Quantum energy of scalar vibrations on the triangular lattice with two types of bond at T = 1/4

The infinite triangular lattice has sites A and B in each cell (r₁,r₂). With a bare letter meaning cell 0, the bonds of type 1 are the translates of A–A(0,1), A–B, A–B(0,−1) and B–B(0,1); those of type 2 are the translates of A–B(−1,0) and A–B(−1,−1). Each site has one displacement u, with mass 1. Bonds have energy ½κ(u − u′)², with κ = 2 on type 1 and 1 on type 2. With ħ and Boltzmann's constant 1, bound W, the excess of the quantum over the classical mean energy per mode.

Bounds are rounded outwards (lower ones down, upper ones up), and the gaps between them come from the printed numbers.

W is the mean of g = T(y coth y − 1), y = 2√x, over the eigenvalues x = ω² of D, the matrix of force constants. As a sum of 2Tx/(x + ν²) over Matsubara frequencies ν, g(x) has derivatives of alternating sign. The largest absolute row sum of D is 20, so x ≤ 20.

Summing the squares in a row of Dᵏ gives the diagonal of D²ᵏ.
D²: 10² + 4×2² + 2×1² = 118; D⁴: 118² + 2×35² + 2×32² + 2×16² + 2×8² + 6×4² + 4×2² = 19174; D⁶: 1480² + 2×534² + 2×444² + 2×231² + 2×204² + 2×99² + 2×96² + 2×90² + 4×36² + 2×24² + 8×12² + 2×8² + 2×6² + 2×4² + 2×2² = 3406900.

For k = 0, 1, …, the moments mₖ = ⟨xᵏ⟩ begin 1, 10, 118, 1480, 19174, 253660, 3406900, 46295140. The means of (20 − x)xᵏ begin 10, 82, 880, 10426, 129820, 1666300.

A Gauss, Radau or Lobatto rule replaces the spectrum by a few weighted nodes with the same moments up to order K, fixing none, one or both ends of x's range as nodes. The others are the roots of a polynomial that is orthogonal under the weight which vanishes at those ends. The rule integrates a Hermite interpolant of g, whose remainder has one sign, so rules with a node at 0 give lower bounds and the others upper bounds.
K = 1: Lobatto gives (1/2) g(0) + (1/2) g(20), so W ≥ 0.993.
   Gauss gives g(10), so W ≤ 1.332.
K = 2: Radau gives (9/59) g(0) + (50/59) g(59/5), so W ≥ 1.243.
   Radau gives (50/59) g(41/5) + (9/59) g(20) ≈ 1.002 + 0.303, so W ≤ 1.305.
K = 3: Lobatto gives (519/4400) g(0) + 0.8244 g(440/41) + (219/3800) g(20) ≈ 0 + 1.144 + 0.114, so W ≥ 1.258.
   Gauss, from the roots of 3x² − 50x + 146, gives 0.3172 g((25 − √187)/3) + 0.6828 g((25 + √187)/3) ≈ 0.2291 + 1.0551, so W ≤ 1.285.
K = 4: Radau, from the roots of 73x² − 1425x + 6011, gives (375/6011) g(0) + 0.35076 g(6.1658) + 0.58685 g(13.355) ≈ 0 + 0.3478 + 0.9256, so W ≥ 1.2734.
   Radau, from the roots of 173x² − 2675x + 6711, gives 0.266379 g(3.15085) + 0.716888 g(12.3116) + 0.01673 g(20) ≈ 0.17022 + 1.07848 + 0.03323, so W ≤ 1.2820.
K = 5: Lobatto, from the roots of 6711x² − 122530x + 461677, gives 0.05144 g(0) + 0.30455 g(5.3152) + 0.63750 g(12.943) + 0.006507 g(20) ≈ 0 + 0.27500 + 0.98737 + 0.01292, so W ≥ 1.2752.
   Gauss, from the roots of 25x³ − 612x² + 4125x − 6034, gives 0.16654 g(2.0162) + 0.35709 g(8.6927) + 0.47637 g(13.771) ≈ 0.07741 + 0.43715 + 0.76480, so W ≤ 1.2794.
K = 6: Radau, from the roots of 15085x³ − 415519x² + 3391620x − 7448283, gives 0.03189 g(0) + 0.198857 g(3.52030) + 0.369861 g(10.0026) + 0.399393 g(14.0223) ≈ 0 + 0.13704 + 0.49242 + 0.64794, so W ≥ 1.2774.
   Radau, from the roots of 79165x³ − 1828381x² + 11367880x − 14856517, gives 0.1461 g(1.774) + 0.315812 g(7.85257) + 0.5360 g(13.47) + 0.002075 g(20) ≈ 0.0617 + 0.3636 + 0.8496 + 0.0041, so W ≤ 1.2790.

Gaps are relative to the last row's midpoint, W ≈ 1.28, and some odd K are skipped.
K | W ≥ | W ≤ | gap/W
6 | 1.2774 | 1.2790 | 0.13%
7 | 1.27766 | 1.27842 | 0.059%
8 | 1.27800 | 1.27833 | 0.026%
10 | 1.278132 | 1.278196 | 0.0050%
12 | 1.278155 | 1.278170 | 0.0012%
14 | 1.2781607 | 1.2781636 | 0.00023%
16 | 1.27816174 | 1.27816231 | 4.5×10⁻⁵%
These rules and 20 exact moments took 0.1 s. The Wigner–Kirkwood series begins 10/3 − 472/45 + 9472/189 − 1227136/4725 ≈ −216.8, with growing terms. At K = 8, knowing only x ≤ 40 gives W ≤ 1.27837, and having no ceiling W ≤ 1.27842, which multiply the gap by 1.1 and 1.3.

Taking diagonal elements on B alone, with moments 1, 10, 118, 1480, 19174, 253660, …, bounds its kinetic energy per coordinate: 0.76408087 ≤ ⟨p²/2m⟩ ≤ 0.76408116, where classically it is 1/8.